At which order in the interaction does each density-matrix bound fail? Silacyclopropenylidene (C₂H₂Si) with C1–C2 at 1.5 Å, (6e, 6o)

The model geometry is planar C2v, with these bond lengths in Å: C1–C2 1.35; each Si–C 1.83; C1–H1, C2–H2 1.09. Angle: H1–C1–C2 136°. From there C1–C2 is set to 1.5 Å, with the other exactly given coordinates fixed. H is the Coulomb Hamiltonian of 6 electrons in the 6 active orbitals of a ¹A₁ CASSCF/cc-pVDZ solution, with 11 inner orbitals (6 a₁, 1 b₁, 4 b₂) kept full. The orbitals listed are the canonical Hartree–Fock orbitals of this H. This finite model is defined by its integrals in double precision, and its lower bounds say nothing about the continuum.

Orbitals (C2v labels; main atomic weights):
1 (a₁): σ(C1–C2); C 2p 79%, C 2s 13%
2 (b₁): π(C–C, Si–C); C 2p 82%, Si 3p 17%
3 (a₁): on Si; Si 3s 59%, Si 3p 32%
4 (b₁): π*(Si–C); Si 3p 72%, C 2p 12%, non-valence 16%
5 (a₂): π*(C1–C2); C 2p 100%
6 (b₂): σ*(C1–C2); C 2p 66%, C 2s 31%

The determinant Φ with occupations |222000⟩ lies at −365.7269 hartree. E is H's lowest singlet eigenvalue, in millihartree (mEh) from there, and −E will be called the correlation energy. Now let F be Φ's Fock operator and H(λ) = F + λ(H − F), with integrals again in double precision. E(λ) is its lowest singlet eigenvalue minus ⟨Φ|H(λ)|Φ⟩. How do the lower bounds on E(λ)/λ² depend on λ?

Energy bounds are rounded outwards (lower ones down, upper ones up). The gaps and percentages that follow come from the printed numbers, and are rounded up where marked ≤.

⟨H⟩ is linear in the one- and two-electron density matrices (the moments), so its minimum under conditions that every state obeys is a lower bound, here certified in interval arithmetic. The minimizing moments are called the optimum. With annihilators a, occupations n = a†a and their total N, ⟨B†B⟩ ≥ 0 for any linear combination B of monomials aa (D), a†a† (Q) or a†a (G). For aaa (T1) or a†aa (T2), the three-electron terms cancel in ⟨B†B + BB†⟩ ≥ 0. The moments are spin-invariant, and obey the sum rules ⟨X(N − 6)⟩ = ⟨XS_z⟩ = 0 for X = 1 or a†a.

The orbital energies are −617, −389, −376, 187, 197, 625 mEh. As λ → 0, E/λ² tends to the MP2 energy. In it, moving electrons i,j → a,b gives −c(x² + y² − xy)/Δ, with the repulsion integrals x = (i,a|j,b) and y = (i,b|j,a), the rise Δ in orbital energies, and c = 1, 2 or 4 orderings of the indices. The largest terms are:
1,2 → 5,6: (1,5|2,6) = −17 and (1,6|2,5) = −101, so −4×(17² + 101² − 17×101)/1828 = −19.2
2,2 → 5,5: (2,5|2,5) = 121, so −121²/1172 = −12.5
1,1 → 6,6: (1,6|1,6) = 146, so −146²/2484 = −8.6
3,3 → 4,4: (3,4|3,4) = 90, so −90²/1126 = −7.2
2,3 → 5,6: (2,5|3,6) = 28 and (2,6|3,5) = 2, so −4×(28² + 2² − 28×2)/1587 = −1.8
1,3 → 6,6: (1,6|3,6) = −38, so −2×38²/2243 = −1.3
1,3 → 4,4: (1,4|3,4) = 25, so −2×25²/1367 = −0.9
From unrounded integrals, all terms add up to −52.59 (uncertified).

Bounds on E/λ², from above by the numerically exact full-CI state Ψ, with each gap as a share of that correlation energy. Pauli caps each spin orbital at one electron, and – was not solved. At λ = 2, the lowest state is no longer one that resembles Φ.
λ | weight of Φ | upper | D+Pauli | DQ | DG | DQG | DQG+T1 | DQG+T1+T2
1/32 | 0.99997 | −53.0062 | −23677 (44568%) | −198.3 (274%) | −54.616 (3.0%) | −53.331 (0.61%) | −53.0379 (0.060%) | –
1/16 | 0.99986 | −53.4324 | −11945 (22255%) | −197.2 (269%) | −55.083 (3.1%) | −53.774 (0.64%) | −53.4659 (0.063%) | –
1/8 | 0.9994 | −54.3116 | −6082 (11098%) | −195.0 (259%) | −56.058 (3.2%) | −54.705 (0.72%) | −54.3532 (0.077%) | −54.3118 (≤ 0.00037%)
1/4 | 0.9975 | −56.1882 | −3160 (5524%) | −190.9 (240%) | −58.188 (3.6%) | −56.769 (1.0%) | −56.2660 (0.14%) | −56.1892 (0.0018%)
1/2 | 0.9882 | −60.5383 | −1731 (2759%) | −183.4 (203%) | −63.33 (4.6%) | −61.777 (2.0%) | −60.783 (0.40%) | −60.5478 (0.016%)
1 | 0.924 | −73.4653 | −1084 (1376%) | −218.6 (198%) | −79.45 (8.1%) | −77.46 (5.4%) | −74.459 (1.4%) | −73.6581 (0.26%)
2 | 0.000 | −170.963 | −782 (357%) | −623 (264%) | −185.29 (8.4%) | −180.50 (5.6%) | −172.569 (0.94%) | −171.604 (0.37%)
−1/2 | 0.9934 | −46.8175 | −1974 (4116%) | −220.8 (372%) | −48.312 (3.2%) | −47.484 (1.4%) | −46.9860 (0.36%) | −46.8201 (0.0056%)
−1 | 0.979 | −42.2668 | −1353 (3101%) | −255 (503%) | −44.048 (4.2%) | −43.439 (2.8%) | −42.717 (1.1%) | −42.2797 (0.031%)
seconds at λ = 1 | – | – | 0.02 | 0.02 | 0.04 | 0.05 | 0.08 | 0.2

If a gap in E goes as λᵖ, then doubling λ multiplies the gap in E/λ² by 2ᵖ⁻².
conditions | λ | p
D+Pauli | 1/32 to 1/16 | 2 + log₂(11891.5676/23623.9938) = 1.0
DQ | 1/32 to 1/16 | 2 + log₂(143.7676/145.2938) = 2.0
DG | 1/32 to 1/16 | 2 + log₂(1.6506/1.6098) = 2.0
DQG | 1/32 to 1/16 | 2 + log₂(0.3416/0.3248) = 2.1
DQG+T1 | 1/32 to 1/16 | 2 + log₂(0.0335/0.0317) = 2.1
DQG+T1+T2 | 1/2 to 1 | 2 + log₂(0.1928/0.0095) = 6.3
To judge by these couplings: D+Pauli fails already at first order; DQ, DG, DQG and DQG+T1 get the second-order (MP2) term wrong; DQG+T1+T2 has an error that falls much faster than λ².

An eigenvalue is the least value of a condition's mean square over B with coefficients of norm 1. These are uncertified, like the moments below (– if above −10⁻⁵).
λ | 1/8 | 1/4 | 1/2 | 1 | 2 | −1/2 | −1
G at the DQ optimum | −0.0085 | −0.032 | −0.11 | −0.42 | −1.9 | −0.15 | −0.58
T1 at the DQG optimum | −0.00003 | −0.00019 | −0.0013 | −0.013 | −0.12 | −0.00033 | −0.0012
T2 at the DQG optimum | −0.00007 | −0.00043 | −0.0030 | −0.026 | −0.16 | −0.00050 | −0.0018

At λ = 1/4, the DQ optimum violates G, for example on orbitals 3 [on Si] and 4 [π*(Si–C)]. Take B₁ = a†₄↑a₃↓ and B₂ = a†₃↑a₄↓.
rounded mean of | Ψ | DQ
B₁†B₁ = n₃↓(1−n₄↑) = n₃↓ − n₃↓n₄↑ | 0.999 | 0.995
B₂†B₂ = (1−n₃↑)n₄↓ = n₄↓ − n₃↑n₄↓ | 0.001 | 0.000
B₁†B₂ = a†₃↓a₄↑a†₃↑a₄↓ = −a†₃↑a†₃↓a₄↓a₄↑ | 0.023 | 0.064
In the last column B₂ has a mean square of about zero, which by Cauchy–Schwarz leaves no room for such a cross term. For B = B₁ − 10B₂, ⟨B†B⟩ = 0.995 + 100×0.000 − 20×0.064 = −0.285, against 0.639 in Ψ.

At λ = 1/4, the DQG optimum violates T1, for example on orbitals 2 [π(C–C, Si–C)], 3 [on Si] and 4 [π*(Si–C)]. Take B₁ = a₄↑a₃↑a₂↓ and B₂ = a₄↑a₃↓a₂↑ (braces are anticommutators).
rounded mean of | Ψ | DQG
{B₁†, B₁} = n₂↓n₃↑n₄↑ + (1−n₂↓)(1−n₃↑)(1−n₄↑) = 1 − n₂↓ − n₃↑ − n₄↑ + n₂↓n₃↑ + n₂↓n₄↑ + n₃↑n₄↑ | 0.00005 | −0.00002
{B₂†, B₂} = n₂↑n₃↓n₄↑ + (1−n₂↑)(1−n₃↓)(1−n₄↑) | 0.00005 | −0.00002
{B₁†, B₂} = [n₄↑ + (1−n₄↑)]a†₂↓a†₃↑a₃↓a₂↑ = a†₂↓a†₃↑a₃↓a₂↑ | 0.00000 | 0.00005
The last column's −0.00002 for B₁ is already impossible, and the cross term makes it worse. For B = B₁ − B₂, ⟨B†B + BB†⟩ = −0.00002 − 0.00002 − 2×0.00005 = −0.00014, against 0.00010 in Ψ.

At λ = 1/4, the DQG optimum violates T2, for example on orbitals 2 [π(C–C, Si–C)], 4 [π*(Si–C)] and 5 [π*(C1–C2)]. Take B₁ = a†₄↓a₂↓a₂↑ and B₂ = a†₄↓a₅↓a₅↑.
rounded mean of | Ψ | DQG
{B₁†, B₁} = n₂↑n₂↓(1−n₄↓) + (1−n₂↑)(1−n₂↓)n₄↓ = n₄↓ + n₂↑n₂↓ − n₂↑n₄↓ − n₂↓n₄↓ | 0.99785 | 0.99852
{B₂†, B₂} = (1−n₄↓)n₅↑n₅↓ + n₄↓(1−n₅↑)(1−n₅↓) | 0.00142 | 0.00070
{B₁†, B₂} = [(1−n₄↓) + n₄↓]a†₂↑a†₂↓a₅↓a₅↑ = a†₂↑a†₂↓a₅↓a₅↑ | −0.02799 | −0.02836
In the last column the cross term's size exceeds the Cauchy–Schwarz limit √(0.99852×0.00070) = 0.02644. For B = B₁ + 29B₂, ⟨B†B + BB†⟩ = 0.99852 + 841×0.00070 − 58×0.02836 = −0.05766, against 0.56865 in Ψ.

At λ = 2, the DQ optimum violates G, for example on orbitals 4 [π*(Si–C)] and 6 [σ*(C1–C2)]. For B = a†₄↑a₆↓, B†B = (1−n₄↑)n₆↓ = n₆↓ − n₄↑n₆↓ has the mean 0.074 in Ψ, but −0.777 in that optimum.

At λ = −1, the DG optimum violates Q, for example on orbitals 1 [σ(C1–C2)], 3 [on Si] and 6 [σ*(C1–C2)]. Take B₁ = a†₆↑a†₆↓, B₂ = a†₃↑a†₃↓ and B₃ = a†₁↑a†₁↓.
rounded mean of | Ψ | DG
B₁†B₁ = (1−n₆↑)(1−n₆↓) = 1 − n₆↑ − n₆↓ + n₆↑n₆↓ | 0.9885 | 0.9886
B₂†B₂ = (1−n₃↑)(1−n₃↓) = 1 − n₃↑ − n₃↓ + n₃↑n₃↓ | 0.0029 | 0.0042
B₃†B₃ = (1−n₁↑)(1−n₁↓) = 1 − n₁↑ − n₁↓ + n₁↑n₁↓ | 0.0024 | 0.0033
B₁†B₂ = a₆↓a₆↑a†₃↑a†₃↓ = a†₃↑a†₃↓a₆↓a₆↑ | 0.0052 | 0.0013
B₁†B₃ = a₆↓a₆↑a†₁↑a†₁↓ = a†₁↑a†₁↓a₆↓a₆↑ | 0.0473 | 0.0523
B₂†B₃ = a₃↓a₃↑a†₁↑a†₁↓ = a†₁↑a†₁↓a₃↓a₃↑ | 0.0006 | 0.0035
For B = B₁ + 8B₂ − 13B₃, the last column gives ⟨B†B⟩ = 0.9886 + 64×0.0042 + 169×0.0033 + 16×0.0013 − 26×0.0523 − 208×0.0035 = −0.2519, against 0.3083 in Ψ.

The DQ gap is 24 times the DG gap with repulsion (λ = 1), and 119 times it with attraction (λ = −1).